Where Temple's bound loses for ¹A′, ³A′ and ³A″ in LiHeH⁴⁺ (isosceles triangle with apex angle 90°, R = 0.8 bohr)

Two electrons move in the continuum around fixed nuclei: Li and He are each a distance R from H, at an angle of 90°, where R = 0.8. In atomic units Ĥ = h₁ + h₂ + 1/r₁₂, with h = −∇²/2 − 3/r_Li − 1/r_H − 2/r_He. Energies omit the nuclear repulsion, 2/0.8 + 3/0.8 + 6/1.1314 ≈ 11.553. The point group is Cs, with Li at (0.48, 0, 0), H at (−0.18, −0.44, 0) and He at (−0.63, 0.22, 0). In each of the sectors ¹A′ (totally symmetric), ³A′ and ³A″ (transforming like z), the levels are E₀ ≤ E₁ ≤ …, with each multiplet counted once. How is a trial function's residual spread over kinetic energy, and what does weighting it gain?

Bounds are rounded outwards (lower ones and ρ down, upper ones up), and gaps and percentages come from the printed numbers. Gaps, w and w·m are rounded up, and shares of ‖r‖² down.

Certified lower bounds on the levels of h include −7.747 (1a′), −5.275 (2a′), −3.675 (3a′), −3.371 (1a″), −2.780 (4a′), −2.016 (2a″) and −1.842 (3a″). Their sums bound the levels of Ĥ, as the repulsion is positive. Bazley's projection, 1/r₁₂ ≥ (Q r₁₂ Q)⁻¹ with Q spanned by the pairs of 38 orbitals, restores part of it:

sector | some low configurations without repulsion | Bazley's E₀ ≥ | Bazley's E₁ ≥
¹A′ | (1a′)² −15.494, 1a′ 2a′ −13.022, 1a′ 3a′ −11.422 | −13.981 | −11.746
³A′ | 1a′ 2a′ −13.022, 1a′ 3a′ −11.422, 1a′ 4a′ −10.527 | −12.145 | −10.571
³A″ | 1a′ 1a″ −11.118, 1a′ 2a″ −9.763, 1a′ 3a″ −9.589 | −10.302 | −9.186

For a normalized ψ of K symmetrized correlated Gaussians, λ = ⟨Ĥ⟩ is an upper bound and r = (Ĥ − λ)ψ is the residual. If λ < ρ ≤ E₁, then (Ĥ − E₀)(Ĥ − ρ) ≥ 0, which gives Temple's E₀ ≥ λ − ‖r‖²/(ρ − λ). Even with half its kinetic energy, h is certified to stay above −12.6. So with T the electrons' kinetic energy and any s > 0, Ĥ + c ≥ (T + s)/2 for c = 25.2 + s/2. Dividing the product by Ĥ + c discounts the residual's short wavelengths, and gives the weighted bound E₀ ≥ λ − μ(ρ + c)/(ρ − λ) for a certified μ ≥ 2⟨r|(T + s)⁻¹|r⟩. Both norms are rounded up far enough to cover the rounding of λ.

Both norms come from m(t) = ⟨r|exp(−tT)|r⟩, in which kinetic energies above about 1/t are damped: ‖r‖² = m(0), and μ must be at least 2∫exp(−st)m(t)dt over t > 0. That integrand is convex, so trapezoids overestimate it, and any μ ≥ Σ w·m will do. The weight w is exp(−st) times the lengths of the intervals beside t, with 2/s for the unbounded one. Each sector's first table has m for several bases, and that sum for the largest, all rounded up. Its second compares some smaller bases' gaps with their error, estimated by the height δ of their λ above the best one.

¹A′ has ρ = −11.746, s = 5 and c = 27.7:

t | m, K = 16 | m, K = 64 | m, K = 256 | w | w·m
0 | 11.3 | 2.22 | 0.355 | 1.00×10⁻⁶ | 3.55×10⁻⁷
1×10⁻⁶ | not computed | not computed | 0.0291 | 5.00×10⁻⁶ | 1.46×10⁻⁷
5×10⁻⁶ | not computed | not computed | 0.0105 | 1.90×10⁻⁵ | 2.00×10⁻⁷
2×10⁻⁵ | not computed | 0.433 | 0.00416 | 9.50×10⁻⁵ | 3.96×10⁻⁷
0.0001 | 4.38 | 0.179 | 0.00155 | 0.000480 | 7.44×10⁻⁷
0.0005 | 1.69 | 0.0530 | 0.000604 | 0.00190 | 1.15×10⁻⁶
0.002 | 0.714 | 0.0188 | 0.000254 | 0.00941 | 2.40×10⁻⁶
0.01 | 0.204 | 0.00466 | 7.26×10⁻⁵ | 0.0457 | 3.32×10⁻⁶
0.05 | 0.0359 | 0.000760 | 1.08×10⁻⁵ | 0.148 | 1.60×10⁻⁶
0.2 | 0.00499 | 8.88×10⁻⁵ | 1.15×10⁻⁶ | 0.203 | 2.34×10⁻⁷

The sum is at most 1.06×10⁻⁵. With μ = 1.06×10⁻⁵ and λ = −13.8772894 the gap is 1.06×10⁻⁵·15.954/2.1312894 ≤ 0.0000794, against Temple's 0.355/2.1312894 ≤ 0.167. So E₀ ∈ [−13.8773688, −13.8772894].

K | λ | δ | ‖r‖² | μ | Temple gap/δ | weighted gap/δ
4 | −13.712 | 0.165 | 25.6 | 0.279 | 79 | 14
8 | −13.825 | 0.0523 | 17.6 | 0.112 | 162 | 16
16 | −13.863 | 0.0143 | 11.3 | 0.0289 | 373 | 15
32 | −13.8748 | 0.00249 | 5.26 | 0.00601 | 992 | 18
64 | −13.87698 | 0.000309 | 2.22 | 0.000794 | 3371 | 19

³A′ has ρ = −10.571, s = 5 and c = 27.7:

t | m, K = 16 | m, K = 64 | m, K = 256 | w | w·m
0 | 10.7 | 2.49 | 0.392 | 5.00×10⁻⁶ | 1.96×10⁻⁶
5×10⁻⁶ | not computed | not computed | 0.0167 | 2.00×10⁻⁵ | 3.34×10⁻⁷
2×10⁻⁵ | not computed | 0.504 | 0.00635 | 9.50×10⁻⁵ | 6.04×10⁻⁷
0.0001 | not computed | 0.197 | 0.00205 | 0.000480 | 9.84×10⁻⁷
0.0005 | 1.81 | 0.0612 | 0.000736 | 0.00190 | 1.40×10⁻⁶
0.002 | 0.759 | 0.0217 | 0.000319 | 0.00941 | 3.01×10⁻⁶
0.01 | 0.242 | 0.00549 | 9.80×10⁻⁵ | 0.0457 | 4.48×10⁻⁶
0.05 | 0.0505 | 0.000946 | 1.44×10⁻⁵ | 0.148 | 2.14×10⁻⁶
0.2 | 0.00542 | 9.87×10⁻⁵ | 1.46×10⁻⁶ | 0.203 | 2.97×10⁻⁷

The sum is at most 1.53×10⁻⁵. With μ = 1.53×10⁻⁵ and λ = −12.125406 the gap is 1.53×10⁻⁵·17.129/1.554406 ≤ 0.000169, against Temple's 0.392/1.554406 ≤ 0.253. So E₀ ∈ [−12.125575, −12.125406].

K | λ | δ | ‖r‖² | μ | Temple gap/δ | weighted gap/δ
2 | −11.686 | 0.439 | 32.8 | 0.677 | 67 | 24
4 | −11.962 | 0.163 | 23.8 | 0.247 | 105 | 19
8 | −12.060 | 0.0654 | 18.3 | 0.119 | 188 | 21
16 | −12.108 | 0.0174 | 10.7 | 0.0357 | 400 | 23
32 | −12.1224 | 0.00301 | 5.99 | 0.00695 | 1283 | 25

³A″ has ρ = −9.186, s = 5 and c = 27.7:

t | m, K = 16 | m, K = 64 | m, K = 256 | w | w·m
0 | 6.14 | 1.66 | 0.314 | 5.00×10⁻⁶ | 1.57×10⁻⁶
5×10⁻⁶ | not computed | not computed | 0.0257 | 2.00×10⁻⁵ | 5.14×10⁻⁷
2×10⁻⁵ | not computed | 0.307 | 0.0117 | 9.50×10⁻⁵ | 1.12×10⁻⁶
0.0001 | 2.17 | 0.128 | 0.00497 | 0.000480 | 2.39×10⁻⁶
0.0005 | 0.769 | 0.0434 | 0.00197 | 0.00190 | 3.75×10⁻⁶
0.002 | 0.332 | 0.0161 | 0.000805 | 0.00941 | 7.58×10⁻⁶
0.01 | 0.102 | 0.00528 | 0.000242 | 0.0457 | 1.11×10⁻⁵
0.05 | 0.0227 | 0.00109 | 4.14×10⁻⁵ | 0.148 | 6.13×10⁻⁶
0.2 | 0.00322 | 0.000151 | 4.32×10⁻⁶ | 0.203 | 8.77×10⁻⁷

The sum is at most 3.51×10⁻⁵. With μ = 3.51×10⁻⁵ and λ = −10.284172 the gap is 3.51×10⁻⁵·18.514/1.098172 ≤ 0.000592, against Temple's 0.314/1.098172 ≤ 0.286. So E₀ ∈ [−10.284764, −10.284172].

K | λ | δ | ‖r‖² | μ | Temple gap/δ | weighted gap/δ
1 | −9.533 | 0.751 | 18.9 | 0.959 | 73 | 68
2 | −10.019 | 0.265 | 21.0 | 0.388 | 95 | 33
4 | −10.172 | 0.112 | 15.2 | 0.164 | 138 | 27
8 | −10.249 | 0.0352 | 10.3 | 0.0567 | 275 | 28
32 | −10.2825 | 0.00167 | 3.01 | 0.00351 | 1644 | 35

At most 2.72 m(t) of ‖r‖² can lie at kinetic energies T < 1/t, so the rest lies higher. That share is shown for the largest basis, using a lower bound on its ‖r‖². The table also gives the factors by which the error and the two norms fall as K grows, and the enclosure's width relative to the ionization energy (the ion's ground energy, from a separate trial function, less this level's upper bound: −7.742 + 13.877 = 6.135 for ¹A′, −7.742 + 12.125 = 4.383 for ³A′, −7.742 + 10.284 = 2.542 for ³A″).

sector | share of ‖r‖² | K | δ falls by | μ by | ‖r‖² by | width | seconds for the largest basis
¹A′ | 1 − 2.72·0.0291/0.354 ≥ 77% at T > 1000000 | 16 → 64 | 46 | 36 | 5.1 | 0.0013% | 55
³A′ | 1 − 2.72·0.0167/0.391 ≥ 88% at T > 200000 | 8 → 32 | 22 | 17 | 3.1 | 0.0039% | 53
³A″ | 1 − 2.72·0.0257/0.312 ≥ 77% at T > 200000 | 4 → 32 | 67 | 47 | 5.0 | 0.023% | 86